Moment hierarchy for the spin-1/2 Heisenberg model on the pendant-spin maple-leaf lattice, J = (1, 1, 1, 1)

Spins 1/2 sit on the infinite maple-leaf lattice with one extra site hanging from every site. Its 2D cell has twelve sites (A1 to A6, B1 to B6), and A6(0,−1) is A6 shifted by (0,−1) cells. Each cell's 21 bonds form four symmetry classes:
class 1, J₁ = 1: A1–A2, A1–A5, A2–A5, A3–A4, A3–A6, A4–A6 (making triangles)
class 2, J₂ = 1: A1–A6(0,−1), A2–A3, A4–A5(−1,0) (making dimers)
class 3, J₃ = 1: A1–A3(0,−1), A1–A4(1,0), A2–A4, A2–A6(0,−1), A3–A5, A5–A6(1,0) (making hexagons)
class 4, J₄ = 1: A1–B1, A2–B4, A3–B5, A4–B3, A5–B6, A6–B2 (to the pendant sites, making dimers)
H = Σ J Sᵢ·Sⱼ counts each bond once, with ħ = 1. Bound the ground-state energy per site, e.

Bounds and proved ranges are rounded outwards (lower ends down, upper ends up), and a tiny safety margin can shift even round values. Gaps and percentages come from the printed numbers.

Let c₁, c₂, c₃, c₄ be the means of ⟨S·S⟩ over each class. Then e = 0.5 c₁ + 0.25 c₂ + 0.5 c₃ + 0.5 c₄. Squares give a first bound. Their four-spin terms cancel by S×S = iS, and an unbonded pair is given its extreme S·S.
Let S be A1's spin, and L₁ the sum over A2, A5, L₂ the spin of A6(0,−1), L₃ the sum over A3(0,−1), A4(1,0) and L₄ the spin of B1. For U = −2.11 S − 0.22 L₁ − 0.22 L₂ − 0.24 L₃ − 0.5 L₄ + iS×(0.43 L₁ + 0.44 L₂ + 0.47 L₃ + L₄) and V = 1.06 + S·(0.43 L₁ + 0.44 L₂ + 0.47 L₃ + L₄),
  0 ≤ U†·U + V² = 4.462675 + 3.2805 S·L₁ + 3.3308 S·L₂ + 3.5461 S·L₃ + 6.45 S·L₄ + 0.187075 L₁² + 0.3806 L₁·L₂ + 0.40875 L₁·L₃ + 0.865 L₁·L₄ + 0.1936 L₂² + 0.4158 L₂·L₃ + 0.88 L₂·L₄ + 0.223275 L₃² + 0.945 L₃·L₄ + L₄².
On average S·L₁ = 2c₁, S·L₂ = c₂, S·L₃ = 2c₃, S·L₄ = c₄, L₁² = 1.5 + 2c₁, L₁·L₂ ≤ 0.25 + c₃, L₁·L₃ ≤ 0.75 + c₂, L₁·L₄ ≤ 0.5, L₂² = 0.75, L₂·L₃ ≤ 0.25 + c₁, L₂·L₄ ≤ 0.25, L₃² ≤ 2, L₃·L₄ ≤ 0.5 and L₄² = 0.75, so 7.35095 c₁ + 3.73955 c₂ + 7.4728 c₃ + 6.45 c₄ ≥ −7.7157.
Multiplying by 0.06691 gives e ≥ −0.51626 + R, with the remainder R = 0.00815 c₁ − 0.00022 c₂ − 0.000006 c₃ + 0.06844 c₄ (rounded away from zero). Since c₁ ≥ −3/4, c₂ ≤ 1/4, c₃ ≤ 1/4 and c₄ ≥ −3/4, R ≥ −0.0575. So e ≥ −0.5738.

Any state bounds e from above. These repeat a unit along the given cell vectors, perhaps with commuting or disjoint gates on top, so that interval arithmetic can evaluate them on the infinite lattice.
optimized unit | repeated by | e ≤
24 unentangled spins | (1,2) (1,0) | −0.2775
24 spins with 42 commuting gates exp(−iθSᶻSᶻ), one a bond, in local axes | (1,2) (1,0) | −0.4168
one 12-site cluster | (1,0) (0,1) | −0.4339
one 16-site, one 4-site and four 1-site clusters joined by four 4-site gates | (1,2) (1,0) | −0.4358

The matrix ⟨P†Q⟩ over any list of operators is positive semidefinite in every state. A ground state averaged over symmetries keeps its energy, so entries can be equated under translations and 6 point operations, and many vanish or coincide by spin symmetries and time reversal. Optimizing over the remaining entries, or moments, is a semidefinite program, whose dual certificate is verified in interval arithmetic. Lists are centred on A1 and B1, with 1 included, and reach is the sum of an operator's sites' distances from the centre, in bonds. For example, with A1, A2, A6(0,−1) as sites 0 to 2, the matrix's real part, summed over components, includes
P \ Q | S₀ | S₁ | S₂ | iS₀×S₁ | iS₀×S₂
S₀ | 3/4 | c₁ | c₂ | −c₁ | −c₂
S₁ | c₁ | 3/4 | c₃ | c₁ | 0
S₂ | c₂ | c₃ | 3/4 | 0 | c₂
iS₀×S₁ | −c₁ | c₁ | 0 | 3/8 − (1/2)c₁ | (1/2)c₃
iS₀×S₂ | −c₂ | 0 | c₂ | (1/2)c₃ | 3/8 − (1/2)c₂

rung | operators added (how many at each centre) | moments | e ≥ | relative gap to −0.4358 | uncertified c₁, c₂, c₃, c₄ | seconds
1 | Sᵢ to reach 1 (7+2) | 14 | −0.8873 | 104% | −0.38, 0.00, −0.65, −0.75 | <0.1
2 | Sᵢ to reach 2 (21+7) | 66 | −0.8873 | 104% | −0.38, 0.00, −0.65, −0.75 | <0.1
3 | Sᵢ·Sⱼ on bonds to reach 3 (27+6) | 185 | −0.6331 | 45% | −0.25, −0.14, −0.35, −0.60 | <0.1
4 | Sᵢ×Sⱼ on bonds to reach 3 (27+6) | 417 | −0.4872 | 12% | −0.15, −0.09, −0.23, −0.55 | <0.1
5 | rank-2 SᵢSⱼ on bonds to reach 3 (27+6) | 417 | −0.4872 | 12% | −0.15, −0.09, −0.23, −0.55 | 0.1
6 | products of spins two steps apart to reach 2 (75+15) | 1320 | −0.4837 | 11% | −0.14, −0.09, −0.21, −0.57 | 0.9
7 | three-spin products to reach 2 (60+0) | 1320 | −0.4802 | 10% | −0.14, −0.08, −0.21, −0.58 | 1
8 | Sᵢ to reach 4 (79+45); three-spin products to reach 3 (140+20) | 4485 | −0.4762 | 9.3% | −0.13, −0.09, −0.20, −0.58 | 25
Rank 2 is the symmetric traceless part of the tensor product, and pairs two steps apart get all three products. Three-spin products live on connected triples, as Sᵢ(Sⱼ·Sₖ) and Sᵢ·(Sⱼ×Sₖ). The levels of a three-arm star require 2c₃ + c₄ ≥ −1.25, but rungs 1, 2 and 3 have −2.05, −2.05 and −1.30. Rung 4 has −1.01.

Starting from rung 7's −0.4802, each group of operators is either dropped or extended by one shell, and the extensions' gains were used to choose rung 8:
operators | e ≥ if dropped | next reach (how many) | moments | e ≥ if extended
Sᵢ | −0.4872 | 3 (45+21) | 1981 | −0.4782
Sᵢ·Sⱼ on bonds | −0.4806 | 4 (33+10) | 1439 | −0.4802
Sᵢ×Sⱼ on bonds | −0.4870 | 4 (33+10) | 1558 | −0.4802
rank-2 SᵢSⱼ on bonds | −0.4802 | 4 (33+10) | 1677 | −0.4802
products of spins two steps apart | −0.4829 | 3 (135+15) | 2334 | −0.4793
three-spin products | −0.4837 | 3 (140+20) | 1724 | −0.4786
Dropping Sᵢ costs most, 0.007 or 16% of that rung's gap. Of the extensions that were run, that of Sᵢ gains most, 0.002 or 4.5% of that rung's gap. Adding Sᵢ·Sⱼ on bonds gained 0.2542 at first, but only 0.0004 of that is lost by dropping them now.

Rung 8 raises the −0.5738 worked out above to −0.4762, with a separate certificate that isn't printed. So −0.4762 ≤ e ≤ −0.4358, which is 0.1583 to 0.1987 below the unentangled state's −0.2775. Diagonalizing 12 sites with periods (1,0) (0,1) gives an uncertified −0.4401. Minimizing and maximizing a mean under rung 7 and e ≤ −0.4358 bounds it too.
symmetry-averaged mean | rung 8, uncertified | best trial state | proved range
c₁ | −0.131 | −0.108 | −0.237 to 0.052
c₂ | −0.089 | −0.023 | −0.391 to 0.158
c₃ | −0.196 | −0.163 | not run
c₄ | −0.581 | −0.590 | −0.727 to −0.333
S·S on A1–B4 (2 steps) | 0.103 | not run | −0.138 to 0.223
S·S on A1–B6 (2 steps) | 0.102 | not run | −0.134 to 0.219
S·S on A1–A6(1,−1) (3 steps) | −0.050 | not run | ≥ −0.403
S·S on A1–B5 (3 steps) | −0.097 | not run | not run
S·S on A1–B2(1,−1) (4 steps) | 0.056 | not run | not run

At other values of J₄, rung 7 and a state with commuting gates, its repeating unit and angles chosen afresh for each row, give these bounds, beside the rung's uncertified means:
J₄ | e ≥ | e ≤ | relative gap | c₁ | c₂ | c₃ | c₄ | S·S on A1–B4
0.25 | −0.3122 | −0.2611 | 20% | −0.19 | −0.04 | −0.35 | −0.28 | 0.12
0.5 | −0.3554 | −0.3024 | 18% | −0.17 | −0.06 | −0.31 | −0.41 | 0.13
0.75 | −0.4126 | −0.3545 | 16% | −0.16 | −0.07 | −0.25 | −0.50 | 0.12
1.25 | −0.5555 | −0.4883 | 14% | −0.12 | −0.09 | −0.17 | −0.63 | 0.10
1.5 | −0.6359 | −0.5684 | 12% | −0.10 | −0.09 | −0.14 | −0.66 | 0.09
2 | −0.8059 | −0.7499 | 7.5% | −0.08 | −0.07 | −0.10 | −0.70 | 0.07